Quantum Max Cut on a 4-regular graph with 13 vertices and 26 edges

On 13 qubits, hᵢⱼ = (1 − SWAPᵢⱼ)/2 projects on a singlet. Bound the top eigenvalue λ of Σ hᵢⱼ over the 26 edges 1–2, 1–3, 1–4, 1–5, 2–3, 2–8, 2–9, 3–4, 3–8, 4–5, 4–6, 5–6, 5–10, 6–7, 6–11, 7–8, 7–12, 7–13, 8–9, 9–10, 9–13, 10–11, 10–12, 11–12, 11–13, 12–13.

Bounds are rounded outwards (lower ones down, upper ones up). Percentages come from the printed bounds, and the share of λ that the matching achieves is rounded down.

Any state's score bounds λ from below. A maximum cut, {1,2,4,6,8,10,12,13} | {3,5,7,9,11}, misses 1–2, 1–4, 2–8, 4–6, 10–12, 12–13, and scores 20/2 as a product state. Singlets on the matching 1–5, 2–9, 3–8, 6–11, 7–13, 10–12 leave 1/4 on the other edges, and score 6 + 20/4 = 11.

From above, a star of d edges has Σh ≤ (d+1)/2, so the positive parts of 2⟨h⟩ − 1 form a fractional matching. Its dual, yᵢ + yⱼ ≥ 1 with y = 1/2 on every vertex, gives λ ≤ (26 + 6.5)/2 = 16.25.

Squares of Hermitian operators are nonnegative, and expand by h² = h and {hᵢⱼ, hᵢₖ} = (hᵢⱼ + hᵢₖ − hⱼₖ)/2. Images are under (1 3)(2 4)(5 8)(6 9)(7 10)(11 13).
  (10 − 5(h₁,₂ + h₁,₅) − 3h₁,₃ − 4h₁,₄)² = 100 − 45(h₁,₂ + h₁,₅) − 30h₁,₃ − 38h₁,₄ − 7.5(h₂,₃ + h₃,₅) − 10(h₂,₄ + h₄,₅) − 12.5h₂,₅ − 6h₃,₄, weight 4, 2 images
  (2 − (h₁,₂ + h₂,₃ + h₂,₈ + h₂,₉))² = 4 − 1.5(h₁,₂ + h₂,₃ + h₂,₈ + h₂,₉) − 0.5(h₁,₃ + h₁,₈ + h₁,₉ + h₃,₈ + h₃,₉ + h₈,₉), weight 72, 2 images
  (7 − 3(h₁,₅ + h₄,₅ + h₅,₆ + h₅,₁₀))² = 49 − 19.5(h₁,₅ + h₄,₅ + h₅,₆ + h₅,₁₀) − 4.5(h₁,₄ + h₁,₆ + h₁,₁₀ + h₄,₆ + h₄,₁₀ + h₆,₁₀), weight 5, 2 images
  (8 − 3(h₂,₉ + h₈,₉ + h₉,₁₀) − 4h₉,₁₃)² = 64 − 24(h₂,₉ + h₈,₉ + h₉,₁₀) − 30h₉,₁₃ − 4.5(h₂,₈ + h₂,₁₀ + h₈,₁₀) − 6(h₂,₁₃ + h₈,₁₃ + h₁₀,₁₃), weight 6, 2 images
  (6 − 3(h₅,₁₀ + h₁₀,₁₂) − 2(h₉,₁₀ + h₁₀,₁₁))² = 36 − 16.5(h₅,₁₀ + h₁₀,₁₂) − 12(h₉,₁₀ + h₁₀,₁₁) − 3(h₅,₉ + h₅,₁₁ + h₉,₁₂ + h₁₁,₁₂) − 4.5h₅,₁₂ − 2h₉,₁₁, weight 13, 2 images
  (4 − 2(h₆,₁₁ + h₁₁,₁₂ + h₁₁,₁₃) − h₁₀,₁₁)² = 16 − 7(h₆,₁₁ + h₁₁,₁₂ + h₁₁,₁₃) − 4h₁₀,₁₁ − (h₆,₁₀ + h₁₀,₁₂ + h₁₀,₁₃) − 2(h₆,₁₂ + h₆,₁₃ + h₁₂,₁₃), weight 19, 2 images
  (3 − 2(h₂,₈ + h₂,₉ + h₈,₉))² = 9 − 6(h₂,₈ + h₂,₉ + h₈,₉), weight 6, 2 images
  (3 − 2(h₇,₁₂ + h₇,₁₃ + h₁₂,₁₃))² = 9 − 6(h₇,₁₂ + h₇,₁₃ + h₁₂,₁₃), weight 13, 2 images
  (3 − 2(h₁₁,₁₂ + h₁₁,₁₃ + h₁₂,₁₃))² = 9 − 6(h₁₁,₁₂ + h₁₁,₁₃ + h₁₂,₁₃), weight 4
The weighted sum is ≥ 0, with constant 2×4×100 + 2×72×4 + 2×5×49 + 2×6×64 + 2×13×36 + 2×19×16 + 2×6×9 + 2×13×9 + 4×9 = 4556. Dropping non-edges, each coefficient of −h should reach 312:
  1–2, 3–4: 4×45 + 4×6 + 72×1.5 = 312
  1–3: 2×4×30 + 2×72×0.5 = 312
  1–4, 2–3: 4×38 + 4×7.5 + 72×1.5 + 5×4.5 = 312.5
  1–5, 3–8: 4×45 + 72×0.5 + 5×19.5 = 313.5
  2–8, 4–5: 4×10 + 72×1.5 + 5×19.5 + 6×4.5 + 6×6 = 308.5, short by 3.5 each
  2–9, 4–6: 72×1.5 + 5×4.5 + 6×24 + 6×6 = 310.5, short by 1.5 each
  5–6, 8–9: 72×0.5 + 5×19.5 + 6×24 + 6×6 = 313.5
  5–10, 7–8: 5×19.5 + 13×16.5 = 312
  6–7, 9–10: 6×24 + 13×12 = 300, short by 12 each
  6–11, 9–13: 6×30 + 19×7 = 313
  7–12, 10–12: 13×16.5 + 19×1 + 13×6 = 311.5, short by 0.5 each
  7–13, 10–11: 13×12 + 19×4 + 13×6 = 310, short by 2 each
  11–12, 12–13: 13×3 + 19×7 + 19×2 + 13×6 + 4×6 = 312
  11–13: 2×19×7 + 4×6 = 290, short by 22
Since h ≤ 1, λ ≤ (4556 + 61)/312 < 14.7981.

Diagonalization certifies 13.2125 ≤ λ ≤ 13.2126. Measured from the lower end, the stars are 23% off and these squares 12%. At level k of a hierarchy, a semidefinite program finds the best sum of squares of degree-k polynomials in Paulis or swaps:
  Pauli level 1 (42 moments): λ ≤ 18.9221, 43% off
  swap level 1 (1137 moments, 0.6 s): λ ≤ 13.8014, 4.5% off
  Pauli level 2 (1137 moments, 1 s): λ ≤ 13.5402, 2.5% off

Uncertified ⟨h⟩ at swap level 1 (in brackets, the top eigenstate), for one edge of each symmetry class: 0.68 (0.73) on 1–2, 0.31 (0.16) on 1–3, 0.44 (0.58) on 1–4, 0.58 (0.44) on 1–5, 0.40 (0.35) on 2–8, 0.52 (0.35) on 2–9, 0.50 (0.57) on 5–6, 0.65 (0.67) on 5–10, 0.57 (0.59) on 6–7, 0.66 (0.65) on 6–11, 0.55 (0.38) on 7–12, 0.49 (0.60) on 7–13, 0.39 (0.31) on 11–12, 0.62 (0.63) on 11–13. The relaxation puts 24.344 on the 78 pairs within {1…13}, where a total spin ≥ 1/2 allows (13 − 1)(13 + 3)/8 = 24. That constraint alone gives 13.6599, closing 24% of the gap.

By the printed squares alone, the matching achieves 11/14.7981 ≥ 74.3% of λ.